Magnetization steps of spins 1 on a sawtooth chain of 5 triangles

All 11 sites have spin s = 1. H = Σ J Sᵢ·Sⱼ over 15 bonds:
J = 2 on 1–2, 2–3, 3–4, 4–5, 5–6, 6–7, 7–8, 8–9, 9–10, 10–11
J = 1 on 1–3, 3–5, 5–7, 7–9, 9–11
Bound the lowest energy E(S) of each total spin. With M the total Sᶻ, which M are provably the ground state's in H − hM?

Bounds on E(S) are rounded outwards (lower ones down, upper ones up). Gaps, steps and percentages come from the printed numbers.

The polarized state has E(11) = 10×2 + 5×1 = 25. A magnon Σ uᵢS⁻ᵢ lowers this by ε if εuᵢ = Σⱼ J sⱼ(uᵢ − uⱼ). Here Σⱼ J sⱼ is 3 on {1,11}, 4 on {2,4,6,8,10} and 6 on {3,5,7,9}, which leads to ε(ε − 8)⁴(ε³ − 8ε² + 15ε − 4)(ε³ − 10ε² + 29ε − 22) = 0. The largest ε is 8 (4-fold). With each spin split into 2s spins 1/2, magnons are bosons whose hard cores and SᶻSᶻ repulsion (J > 0) only raise the energy, so E(11 − k) ≥ 25 − 8k, and ε is the saturation field. A mode with this ε has u = 1 on {2,4} and −2 on {3}, and 0 elsewhere. Another lives on {6,7,8}. No bond joins these sets, so the bound is attained for k ≤ 2, and M jumps by at least 2 at h = 8.

For S = 2, split H − 2M into solvable pieces, whose minima add up to a lower bound. S(A) sums the spins on the sites A, and a ⊗ b → c gives the sizes of two spins and of their sum. M′ is a piece's own M:
  S₁·S₂ − M′ is least at 1 ⊗ 1 → 0: −2 − 1×0 = −2; likewise S₁₀·S₁₁
  S₃·S(2,4) is least at 1 ⊗ 2 → 1: −3; likewise S₉·S(8,10)
  S₅·S(4,6) − M′ is least at 1 ⊗ 2 → 1: −3 − 1×1 = −4; likewise S₇·S(6,8)
  0.5 S(1,2,3)² − M′ is least at spin 0: 0.5×0 − 1×0 = 0; likewise S(9,10,11)²
  0.5 S(3,4,5)² − M′ is least at spin 0: 0.5×0 − 1×0 = 0; likewise S(7,8,9)²
  0.5 S(5,6,7)² is least at spin 0: 0.5×0 = 0
Bonds in several pieces get their full J: 2×1 = 2 on 1–2, 2–3, 3–4, 4–5, 5–6 (and bonds equivalent by symmetry). The pieces' fields total 2×1 = 2 on every site. Subtract the squares' s(s+1) terms, 15. The sum is −2×2 − 2×3 − 2×4 − 15 = −33, so at M = S, E(S) ≥ −33 + 2S.

A moment bound minimizes ⟨H⟩ requiring only ⟨O†O⟩ ≥ 0 for spin polynomials O of a given degree, and that S² acts as S(S+1) in the moments used. From degree 2 it also uses two facts about a sector's lowest state: ⟨[H, Sᵢ·Sⱼ×Sₖ]⟩ = 0, and ⟨[O, [H, O]]⟩ ≥ 0 for O = Σ c Sᵢ·Sⱼ. At S = 2 the sizes are 30 (<0.1 s) and 820 (1 s) moments. Certified bounds on E(S), with the pieces retuned for each S:
S | multiplets | magnons ≥ | pieces ≥ | degree 1 ≥ | degree 2 ≥ | trial ≤
10 | 10 | 17.000 | 16.000 | 2.942 | 16.267 | 17.000
9 | 55 | 9.000 | 7.000 | −3.903 | 8.370 | 9.000
8 | 209 | 1.000 | −1.334 | −9.902 | 1.291 | 1.719
7 | 605 | −7.000 | −8.000 | −14.954 | −4.971 | −4.211
6 | 1397 | −15.000 | −14.000 | −19.001 | −10.413 | −9.671
5 | 2640 | −23.000 | −20.000 | −22.429 | −15.002 | −14.441
4 | 4125 | −31.000 | −24.667 | −25.286 | −18.701 | −17.960
3 | 5313 | −39.000 | −27.000 | −27.572 | −21.656 | −20.900
2 | 5500 | −47.000 | −29.000 | −29.177 | −23.820 | −23.096
1 | 4213 | −55.000 | −30.000 | −30.001 | −24.994 | −24.758
0 | 1585 | −63.000 | −30.000 | −29.969 | −25.061 | −24.758

Relative to the spectrum's width, about 25 + 24.758 = 49.758, the worst gaps to the trial energies are 77% for magnons (at S = 0), 13% for pieces (at S = 4), 28% for degree 1 (at S = 10) and 1.5% for degree 2 (at S = 7).

M = S is lowest wherever its trial energy − hS is below the lower bound − hS′ of every other spin S′. That proves these steps below saturation:
  M = 1 between h = −24.758 + 25.061 = 0.303 and −23.82 + 24.758 = 0.938
  M = 8 between h = 1.719 + 4.971 = 6.69 and 9 − 1.719 = 7.281
  M = 9 between h = 9 − 1.291 = 7.709 and 17 − 9 = 8
The widest of these, at 1/11 of the full M, spans 7.9% of the saturation field. The table leaves M = 0, 2, 3, 4, 5, 6 and 7 undecided.